Ground-state phase diagram of the Blume–Capel model on the triangular lattice

The infinite triangular lattice consists of the integer points (x, y), with metric R² = x² + xy + y². Each site has a spin S = 0 or ±1, and H = Σ J SᵢSⱼ + Σ D Sᵢ², counting each pair once, with couplings labelled by symmetry class.

class | R² | example | pairs per site
1 | 1 | (0,0) to (1,0) | 3

Bound the ground-state energy per site, E₀, for all real J₁ and D.

With spatial averages Q = ⟨S²⟩ and C = ⟨SᵢSⱼ⟩, the energy per site is E = DQ + 3J₁C₁. An inequality that holds in every state of a small cluster can be averaged over all the cluster's symmetry images. That makes it a linear constraint on these moments in any configuration, periodic or not. Below, a, b, c, … are the values on a cluster's sites, in order, and brackets give the classes of their pairs.

On the pair a (0,0), b (1,0) [in class 1], the integer N = a−b has ⟨N⟩ = 0 and ⟨N²⟩ = 2Q − 2C₁, so N(N−1) ≥ 0 gives L₁ = Q − C₁ ≥ 0.
On the equilateral triangle a (0,0), b (1,0), c (0,1) [all pairs in class 1], a² + b² + c² + 2ab + 2ac + 2bc ≥ 0 in all 3³ states, so L₂ = Q + 2C₁ ≥ 0.
On the sites of L₂, ab + ac + bc ≥ −1 in all 3³ states, so L₃ = 1 + 3C₁ ≥ 0.

These, with the obvious 1 − Q ≥ 0, enclose a polygon with 4 vertices. As E is linear, its least value at a vertex bounds E₀ from below.

vertex | k with Lₖ = 0 | Q | C₁ | E
I | 1 | 1 | 1 | 3J₁ + D
II | 1, 2 | 0 | 0 | 0
III | 3 | 1 | −1/3 | D − J₁
IV | 2, 3 | 2/3 | −1/3 | (2D − 3J₁)/3

Periodic structures realize these:
I: S = +1 everywhere.
II: S = 0 everywhere.
III: S = −1 where y ≡ 0 mod 2; otherwise S = +1 (2-site cell).
IV: S = −1 where x − y ≡ 0 mod 3; S = +1 for 2; otherwise S = 0 (3-site √3×√3 cell).

As all 4 are realized, the bound is always exact. A realized vertex is a ground state wherever no adjacent vertex (in brackets) is lower:
I: 3J₁ + D ≤ 0 (II), J₁ ≤ 0 (III).
II: 3J₁ + D ≥ 0 (I), 2D ≥ 3J₁ (IV).
III: J₁ ≥ 0 (I), D ≤ 0 (IV).
IV: 3J₁ ≥ 2D (II), D ≥ 0 (III).

The last table starts from the box in which each moment has its own range, and admits the Lₖ by cluster size. It counts the region's vertices and those that a structure realizes. The searches whose results were kept took under 0.01 s, with candidate clusters and inequalities already listed.

inequalities | vertices | realized | relative area
none | 4 | 1 | 2.77
up to 2 sites | 4 | 2 | 2.08
up to 3 sites | 4 | 4 | 1.00